Nucleation of superconductivity in a film in a reversing magnetic field

The linearized Ginzburg–Landau operator H = −∂²/∂x² + (−i∂/∂y − A(x))² + V(x) acts in the continuum strip, with ∂ψ/∂x = 0 at x = 0 and ψ = 0 at x = 2. The field B = A′ is 1 for 0 < x < 0.5, 1 for 0.5 < x < 1 and −2 for 1 < x < 2, and A(0) = 0. V is 0.5 for 0 < x < 0.5, and otherwise 0. Enclose E, the bottom of the spectrum.

Bounds are rounded outwards (lower ones down, upper ones up), and the least values of G and the parabolas' minima are rounded down. Gaps come from the printed numbers.

Here A = x, x and −2x + 3 in turn. For ψ = e^(iky)f(x), the potential for f is (A − k)² + V, with lowest level E(k).

From above, take f = 4 − x² on 0 < x < 2.
x | ∫f² | ∫f′² | ∫Af² | ∫A²f²
0 to 0.5 | 3683/480 | 1/6 | 721/384 | 8303/13440
0.5 to 1 | 2813/480 | 7/6 | 549/128 | 43793/13440
1 to 2 | 53/15 | 28/3 | 8/5 | 137/105
The best k is ⟨A⟩ ≈ 0.4551, with energy 0.6250 + 0.3036 − 0.2071 + 0.2248 (the last from V), so E ≤ 0.947.

At k = 0.5, for any continuous F, expanding ∫(f′ + Ff)² ≥ 0 bounds E(k) by the least of G = F′ − F² + (A − 0.5)² + V.
x | F | G | least
0 to 0.25 | 0 | 0.75 − x + x² | 0.562
0.25 to 0.5 | −0.02 + 0.08x | 0.8296 − 0.9968x + 0.9936x² | 0.579
0.5 to 0.75 | −0.26 + 0.56x | 0.7424 − 0.7088x + 0.6864x² | 0.559
0.75 to 1 | −0.23 + 0.52x | 0.7171 − 0.7608x + 0.7296x² | 0.556
1 to 1.25 | −0.51 + 0.8x | 6.7899 − 9.184x + 3.36x² | 0.559
1.25 to 1.5 | −0.56 + 0.84x | 6.7764 − 9.0592x + 3.2944x² | 0.548
1.5 to 1.75 | −0.5 + 0.8x | 6.8 − 9.2x + 3.36x² | 0.560
1.75 to 2 | 0.27 + 0.36x | 6.5371 − 10.1944x + 3.8704x² | 0.550
The boundary term has the right sign, as F(0) = 0 ≥ 0, so E(0.5) ≥ 0.548, against an uncertified estimate of 0.941.

A ranges from −1 to 1, and beyond those k the potential only rises. In between, E(k) − k² is a minimum of functions linear in k, so it's concave and lies above its chords. Fine step potentials bound E(k) at each node:
k | E(k) ≥ | parabola below E back to the last node (rounded) | its minimum
−1 | 3.021 | – | –
0.5 | 0.941 | k² − 0.8867k + 1.1343 | 0.937 at 0.44
1 | 1.218 | k² − 0.9460k + 1.1640 | 0.941 at 0.5
The weakest stretch, −1 to 0.5, gives E ≥ 0.937.

Finite elements at k = 0.464 give E ≤ 0.940131. Adding nodes where the bound is weakest, with each E(k) bounded to five places:
nodes | weakest k | lower | gap/max abs(B) | seconds
2 | 0.45 | 0.916 | 0.012 | 0.04
4 | 0.46 | 0.93979 | 1.7e-4 | 0.07
5 | 0.46 | 0.940061 | 3.5e-5 | 0.09
With 5 nodes, the parabolas stay above the unrounded upper bound outside [0.44, 0.5], so any minimizing k lies there.

At k = 0.464, ⟨x⟩ ≈ 0.62, ⟨(A − k)²⟩ ≈ 0.0934 and E″ ≈ 1.9, and the regions hold 0.4468, 0.3545 and 0.1987 of the state (uncertified).